Two electrons in a double well, in one dimension

Two electrons (ħ = m = 1) move in the continuum on the whole line, in the potential v(x) = −4 exp(−(x + 1.25)²) − 4 exp(−(x − 1.25)²). They have the softened Coulomb repulsion w(r) = 0.5/√(r² + 0.25). E is the lowest singlet, and E′ the lowest triplet.

Bounds, including those on v, orbital energies and Onsager's cost, are rounded outwards (lower ones down, upper ones up). Tabulated gaps come from the printed numbers.

Cutting the line at ±5 with Neumann conditions can only lower E, and v ≥ −0.001 outside. With one or two electrons out there, their repulsion dropped and the rest bounded as below, the energy is at least −2.927 − 0.001 = −2.928 or −2 × 0.001 = −0.002. So a lower bound for |x| < 5 holds on the whole line, up to −2.928.

Inside the cuts, orbitals 1 to 3 have energies of at least −2.927, −2.731, −1.165. Dropping w gives E ≥ −2 × 2.927 = −5.854.

Onsager: w is positive definite, so the two electrons with countercharges 0.8 and 0.8 at −1.25 and 1.25 have energy ≥ 0, self-terms included. In place of their repulsion, v gains 0.8w(|x + 1.25|) + 0.8w(|x − 1.25|), at a cost of ½(2 + 0.8² + 0.8²)w(0) + 0.64w(2.5) ≤ 1.766. The new levels inside the cuts give E ≥ −2 × 2.143 − 1.766 = −6.052, worse than dropping w.

A preliminary trial state gives E ≤ −5.5. Bazley's inequality w ≥ P[P(w + c)⁻¹P]⁻¹P − c holds for any projection P and shift c > 0. If P keeps the orbital products with energy under the cutoff −5.5 + c, all others stay at or above −5.5, and a finite matrix gives the bound. For the orbitals (1,1) alone, ⟨w⟩ ≈ 0.469 would become 1/2.883 − 0.02 ≈ 0.327 at c = 0.02. The cutoff −5.48 keeps (1,1) and (1,2), where 1/(w + 0.02) ≈ [[2.883, 0], [0, 1.595]]. From unrounded entries and orbital energies, H becomes [[−5.5263, 0], [0, −5.0505]], which gives −5.527. The best trial state's main configurations in the first eight orbitals have these uncertified weights.
orbitals | energy | in that matrix's lowest state | in the best trial state
(1,1) | −2 × 2.927 = −5.854 | 1.0000 | 0.8146
(2,2) | −2 × 2.731 = −5.462 | left out | 0.1832
(1,3) | −2.927 − 1.165 = −4.092 | left out | 0.0019
all others | – | under 0.0005 | 0.0003

Rayleigh–Ritz with walls at ±5 gives upper bounds, and gaps are relative to w's effect, 0.353.
c | cutoff | Neumann states | lower | upper | gap | time
0.02 | −5.48 | 2 | −5.53 | −5.38 | 42% | 20 ms
2 | −3.5 | 5 | −5.5018 | −5.5000 | 0.51% | 20 ms
5 | −0.5 | 23 | −5.50106 | −5.50083 | 0.065% | 30 ms
10 | 4.5 | 68 | −5.500987 | −5.500945 | 0.012% | 30 ms
30 | 24.5 | 239 | −5.5009754 | −5.5009706 | 0.0014% | 70 ms
At the fixed cutoff 4.5, c = 0.5 gives −5.501338, c = 5 gives −5.501022, c = 10 gives −5.500987 and c = 11 gives only the omitted states' 4.5 − 11 = −6.5. Altogether −5.5009754 ≤ E ≤ −5.5009706. Even without w, the enclosures of the orbital energies would leave a gap of 2.2×10⁻⁶.

The same method encloses the other state.
state | bound without w (inside the cuts) | main orbitals and weight | lower | upper | minus E
lowest triplet | −5.658 | (1,2), over 99% | −5.436893 | −5.436880 | [0.0640776, 0.0640954]

Other repulsions give:
w | E | E′ − E
0.05/√(r² + 0.25) | [−5.80773, −5.80772] | [0.17255, 0.17257]
0.125/√(r² + 0.25) | [−5.74504, −5.74503] | [0.14326, 0.14328]
0.25/√(r² + 0.25) | [−5.65309, −5.65308] | [0.10666, 0.10668]
0.75/√(r² + 0.25) | [−5.37107, −5.37105] | [0.04224, 0.04228]